A quantum dot of six unit cubes in two layers

Layer 1:
A · · ·
B · · ·

Layer 2:
· · · ·
C D E F

Layers are stacked along z, with x to the right and y up the page. Bound the lowest eigenvalue λ of the continuum −∇² in the union of A to F, with ψ = 0 on its surface. Then bound the probabilities of some well-occupied cubes.

Bounds, including those on probabilities, are rounded outwards (lower ones down, upper ones up). Gaps and the probabilities' ranges come from the printed bounds.

Enlarging the dot lowers λ, so the enclosing 4×2×2 box gives λ ≥ π²(1/16 + 1/4 + 1/4) ≥ 5.551. The ball of the same volume 6, with a radius just under 1.1273, lies lower too (Faber–Krahn), so λ ≥ π²/1.1273² ≥ 7.766. Along a wall-to-wall chord of length ℓ, the kinetic energy is at least π²/ℓ² per unit probability. Summed over the axis-parallel chords through a point, 1/ℓ² is 1/16 + 1/4 + 1 = 21/16 in C; 1/4 + 1/4 + 1 = 3/2 in B; 1/16 + 1 + 1 = 33/16 in D, E and F; 1/4 + 1 + 1 = 9/4 in A. So λ ≥ 21π²/16 ≥ 12.95.

A plane section, which costs at least its own lowest level (certified separately), can replace two of the chords. Each cube then pays for its section and for the chord normal to it.

normal | sections and their lower bounds | a cheapest cube | λ ≥
x | ABC 9.58; D, E, F 19.73 | C: 9.58 + π²/16 | 10.19
y | BCDEF 9.31; A 19.73 | B: 9.31 + π²/4 | 11.77
z | CDEF 10.48; AB 12.33 | C: 10.48 + π²/4 | 12.94

The inscribed 4×1×1 box CDEF gives λ ≤ 33π²/16 ≤ 20.36. A better trial state mixes the normalized ground states of three boxes, each extended by zero: u₁ on CDEF (4×1×1, level 20.36), u₂ on AB (1×2×1, level 22.21) and u₃ on BC (1×1×2, level 22.21). Where they overlap, (∫uᵢuⱼ, ∫∇uᵢ·∇uⱼ) is (0.144, 1.87) for u₁u₃; (0.360, 5.34) for u₂u₃. These are rounded to the safe side, and ψ = 10u₁ + 5u₂ + 7u₃ has ∫ψ² ≥ 219.36 and ∫|∇ψ|² ≤ 4315.14, so λ ≤ 19.68.

Hersch's method gives each shared face its own number p, and adds p∫ψ² over that face to the energy on one side and −p∫ψ² on the other, which changes nothing in total. Each cube then separates into intervals with these Robin coefficients at their ends (∞ at walls), and λ is at least the lowest cube's level. The table gives each interval's two coefficients and its ground state, with rounded constants and coordinates measured within the cube, and adds up the exact levels, each rounded down.

cube | x ends: ground state | y | z | level ≥
A | (∞, ∞): sin(πx) | (−1.7, ∞): sinh(1.55(1−y)) | (∞, ∞): sin(πz) | 9.86 − 2.42 + 9.86 = 17.30
B | (∞, ∞): sin(πx) | (∞, 1.7): sin(2.22y) | (∞, 0): sin(πz/2) | 9.86 + 4.94 + 2.46 = 17.26
C | (∞, 1.6): sin(2.20x) | (∞, ∞): sin(πy) | (0, ∞): cos(πz/2) | 4.83 + 9.86 + 2.46 = 17.15
D | (−1.6, 1.6): exp(−1.6x) | (∞, ∞): sin(πy) | (∞, ∞): sin(πz) | −2.56 + 9.86 + 9.86 = 17.16
E | (−1.6, 1.7): sinh(1.60(1−x) + 1.7) | (∞, ∞): sin(πy) | (∞, ∞): sin(πz) | −2.55 + 9.86 + 9.86 = 17.17
F | (−1.7, ∞): sinh(1.55(1−x)) | (∞, ∞): sin(πy) | (∞, ∞): sin(πz) | −2.42 + 9.86 + 9.86 = 17.30

Hence λ ≥ 17.15, set by C, which beats the planes' 12.94. Subdividing tightens this. Each row below uses the optimal p on its grid for the lower bound, and Rayleigh–Ritz with piecewise triquadratic functions for the upper one. Graded parts grow as 1:3:5 from both ends.

parts per side | numbers p | functions | lower | upper | gap/upper | time
1 | 5 | 11 | 17.23 | 18.85 | 8.6% | 10 ms
2 equal | 92 | 207 | 17.60 | 18.59 | 5.3% | 30 ms
4 equal | 944 | 2303 | 18.01 | 18.44 | 2.3% | 0.2 s
4 graded | 944 | 2303 | 18.11 | 18.43 | 1.7% | 0.4 s
6 graded | 3420 | 8591 | 18.24 | 18.40 | 0.87% | 1.5 s

Add a potential ±v where the ground state has probability P. As a trial state it gives λ(±v) ≤ λ ± vP, so with λ ≤ 18.40, Hersch's lower bounds on λ(+v) and λ(−v) confine P.

place | v | λ(+v) ≥ | λ(−v) ≥ | proved range of P | best trial state
C | 2 | 18.81 | 17.19 | 20.5% to 60.5% | 40.7%
B | 2 | 18.74 | 17.22 | 17.0% to 59.0% | 37.7%
D | 5 | 18.46 | 16.58 | 1.2% to 36.4% | 12.7%